Quantum energy of scalar vibrations on the hexagonal close-packed lattice at T = 1/4

The infinite hexagonal close-packed lattice has sites A and B in each cell (r₁,r₂,r₃). The bonds are A–A(1,0,0), A–A(0,1,0), A–A(1,−1,0), A–B, A–B(1,0,0), A–B(0,1,0), A–B(0,0,−1), A–B(1,0,−1), A–B(0,1,−1), B–B(1,0,0), B–B(0,1,0), B–B(1,−1,0) and their translates, where a bare letter means cell 0. Each site has one displacement u, with mass 2 on A and 1 on B and a pinning energy (1/2)u². Bonds have energy ½κ(u − u′)², with κ = 1 on every bond. With ħ and Boltzmann's constant 1, bound W, the excess of the quantum over the classical mean energy per mode.

Bounds are rounded outwards (lower ones down, upper ones up), and the gaps between them come from the printed numbers.

W is the mean of g = T(y coth y − 1), y = 2√x, over the eigenvalues x = ω² of D, the matrix of force constants with each row divided by the mass of its site. As a sum of 2Tx/(x + ν²) over Matsubara frequencies ν, g(x) has derivatives of alternating sign. The absolute entries of D map the site weights (1, 3) to (37/2, 63), at most 21 times as much, so x ≤ 21, and pinning gives x ≥ 1/2.

Site A has six springs to mass 2 and six springs to mass 1, so Dᵢᵢ = 13/2 and (D²)ᵢᵢ = (13/2)² + 6×1/4 + 6×1/2 = 187/4.
Site B has six springs to mass 2 and six springs to mass 1, so Dᵢᵢ = 13 and (D²)ᵢᵢ = 13² + 6×1/2 + 6×1 = 178.

For k = 0, 1, …, the moments mₖ = ⟨xᵏ⟩ begin 1, 39/4, 899/8, 22959/16, 623279/32, 17545479/64, 504952145/128. The means of (21 − x)xᵏ begin 45/4, 739/8, 14799/16, 340999/32, 8632239/64, 231957973/128. Those of (x − 1/2)xᵏ begin 37/4, 215/2, 5515/4, 18760, 2115275/8, 243703333/64, and with both factors 347/4, 3515/4, 40775/4, 1036405/8.

A Gauss, Radau or Lobatto rule replaces the spectrum by a few weighted nodes with the same moments up to order K, fixing none, one or both ends of x's range as nodes. The others are the roots of a polynomial that is orthogonal under the weight which vanishes at those ends. The rule integrates a Hermite interpolant of g, whose remainder has one sign, so rules with a node at 1/2 give lower bounds and the others upper bounds.
K = 1: Lobatto gives (45/82) g(1/2) + (37/82) g(21) ≈ 0.081 + 0.921, so W ≥ 1.002.
   Gauss gives g(39/4), so W ≤ 1.312.
K = 2: Radau gives (277/1646) g(1/2) + 0.831713 g(430/37) ≈ 0.0249 + 1.2098, so W ≥ 1.234.
   Radau gives 0.8797 g(739/90) + (277/2302) g(21) ≈ 1.0405 + 0.2456, so W ≤ 1.287.
K = 3: Lobatto gives 0.10934 g(1/2) + 0.82873 g(3515/347) + 0.061929 g(21) ≈ 0.016 + 1.112 + 0.126, so W ≥ 1.254.
   Gauss, from the roots of 554x² − 10857x + 43600, gives 0.5059 g(5.638) + 0.4941 g(13.96) ≈ 0.474 + 0.800, so W ≤ 1.274.
K = 4: Radau, from the roots of 1277x² − 27002x + 123465, gives 0.03354 g(1/2) + 0.545608 g(6.6875) + 0.420856 g(14.4574) ≈ 0.00496 + 0.56912 + 0.69489, so W ≥ 1.2689.
   Radau, from the roots of 119834x² − 2204247x + 8246965, gives 0.44516 g(5.2264) + 0.53985 g(13.168) + 0.014989 g(21) ≈ 0.3977 + 0.8445 + 0.0306, so W ≤ 1.2728.
K = 5: Lobatto, from the roots of 79720x² − 1621873x + 7061385, gives 0.026109 g(1/2) + 0.51369 g(6.3124) + 0.45494 g(14.032) + 0.0052640 g(21) ≈ 0.0039 + 0.5169 + 0.7384 + 0.0107, so W ≥ 1.2699.
   Gauss, from the roots of 59174x³ − 1586373x² + 12334963x − 26908215, gives 0.19612 g(3.6964) + 0.44274 g(8.3122) + 0.36114 g(14.800) ≈ 0.1397 + 0.5276 + 0.6044, so W ≤ 1.2717.

Gaps are relative to the last row's midpoint, W ≈ 1.27, and some odd K are skipped.
K | W ≥ | W ≤ | gap/W
6 | 1.27089 | 1.27147 | 0.046%
7 | 1.27103 | 1.27131 | 0.022%
8 | 1.271198 | 1.271283 | 0.0067%
10 | 1.271235 | 1.271251 | 0.0013%
12 | 1.2712424 | 1.2712449 | 0.00020%
13 | 1.2712429 | 1.2712441 | 9.4×10⁻⁵%
These rules and 16 exact moments took 0.1 s. The Wigner–Kirkwood series begins 13/4 − 899/90 + 5102/105 − 1246558/4725 ≈ −222.0, with growing terms. Over a range of T, K = 8 gives:
T | W ≥ | W ≤
1 | 0.691972 | 0.691973
1/2 | 1.034263 | 1.034266
1/4 | 1.271198 | 1.271283
1/8 | 1.39578 | 1.39602
1/16 | 1.45827 | 1.45852

Taking diagonal elements on A alone, with moments 1, 13/2, 187/4, 2947/8, 51235/16, 990691/32, …, bounds its kinetic energy per coordinate: 0.62844708 ≤ ⟨p²/2m⟩ ≤ 0.62844752, where classically it is 1/8.